Dicke model of 50 + 1 qubits with a diamagnetic term and a direct dipole coupling

Qubits with Pauli matrices X, Y, Z form groups of N = 50 and 1, and Σₛ sums over group s. They couple to an untruncated mode through q = a + a† and yₛ = ΣₛXᵢ/√Nₛ. In units of a's quantum,
H = a†a + 0.25Σ₁Zᵢ + 0.5Σ₂Zᵢ + 0.1q² + 0.6qy₁ + 0.6qy₂ + 0.1y₁y₂.
Enclose the ground energy E over all spin sectors, and ⟨q²⟩.

Bounds are rounded outwards (lower ones down, upper ones up), and product states' energies are rounded up. Gaps come from the printed numbers.

With |A|² = A†A, a†a = |a − a†|²/4 + q²/4 − 1/2, so the commuting coordinates x = (q, y₁, y₂) have the potential xᵀKx/4, with K = [1.4, 1.2, 1.2; 1.2, 0, 0.2; 1.2, 0.2, 0]. The qubits' splittings are Δ = 0.5, 1. If each group were an oscillator (Holstein–Primakoff), the squared frequencies would be the eigenvalues of diag(1, 0.5, 1)(K + diag(0, 0.5, 1)), so z³ − 2.65z² − 0.18z + 0.47 = 0 and z ≈ −0.422, 0.421, 2.65. A negative root means that ⟨X⟩ = 0 is unstable at large N, so there is no estimate. A product state with ⟨X⟩ = 0.902, 0.988, and each mode in its best Gaussian state, gives E ≤ −18.7045. Ritz's method on 992 permutation-symmetric states about it gives E ≤ −18.7318, a gain of C ≈ 0.0273.

From below, subtract |A|²/4 for one operator A on each mode and each qubit, as if the ground state were a Gaussian in x.
For a: A = (a − a†) + 1.161q + 0.997y₁ + 0.978y₂. Its commutator leaves (1.161 − 1)/2 = 0.0805.
For a qubit of group 1: A = −icY + 1.076(X − y₁/√50) + (0.209q + 0.307y₁ − 0.62y₂)/√50. Its own X has the weight 1.076 + (0.307 − 1.076)/50 = 1.06062, so c = 0.5/1.06062 ≈ 0.47142 makes the commutator supply 0.25Z. In the sum over the group, Σ(X − y/√N)² = N − y² and its cross terms cancel, so the group costs 50(c² + 1.076²)/4 ≤ 17.2502.
For the single qubit: A = −icY + 0.086q − 0.261y₁ + 2.245y₂, with c = 1/2.245. Adding 2.527²(y₂² − 1)/4 = 0 makes its cost (c² + 2.527²)/4 ≤ 1.6461.
Let W's rows be the linear forms in x that end each A. What is left of K is
K + diag(0, 1.076², 2.527²) − WᵀW = [0.001002, 0.000766, 0.001052; 0.000766, 0.001397, 0.001219; 0.001052, 0.001219, 0.00482].
That is positive semidefinite, with the nonzero pivots 0.0010, 8.1e-4, 0.0035, so E ≥ 0.0805 − 17.2502 − 1.6461 = −18.8158.

With more digits, and with parts of W left out:
restriction | lower bound | gap/C | time
no x in the mode's A (adiabatic) | −19.297 | 21 | 10 ms
W diagonal | −19.862 | 41 | 10 ms
no q in the qubits' A | −18.817 | 3.1 | 10 ms
no y in the mode's A | −19.291 | 20 | 10 ms
no restriction | −18.8051 | 2.7 | 10 ms

Re-optimized squares give H + 0.05q² ≥ −17.0867 and H − 0.01q² ≥ −19.2233. Subtracting E ≤ −18.7318 and dividing shows 32.902 ≤ ⟨q²⟩ ≤ 49.15 in the ground state, where a's vacuum has 1.

With one thing changed, and C taken afresh in each row:
change | product state's ⟨X⟩ | its energy | oscillator estimate | E | gap/C
mode–qubit couplings × 0.25 | 0, 0 | −12.908392 | −12.933081 | [−12.932811, −12.932727] | 0.0035
× 0.5 | 0, 0 | −12.90839 | −13.00238 | [−12.99974, −12.99911] | 0.0069
× 0.75 | 0.645, 0.914 | −13.582 | unstable | [−13.756, −13.662] | 1.2
× 1.5 | 0.982, 0.998 | −38.0996 | unstable | [−38.1457, −38.1067] | 5.5
× 2 | 0.994, 1 | −66.873 | unstable | [−66.908, −66.884] | 2.2
each N × 4 | 0.902, 0.988 | −75.093 | unstable | [−75.191, −75.120] | 2.6
each N × 20 | 0.902, 0.988 | −375.832 | unstable | [−375.930, −375.859] | 2.6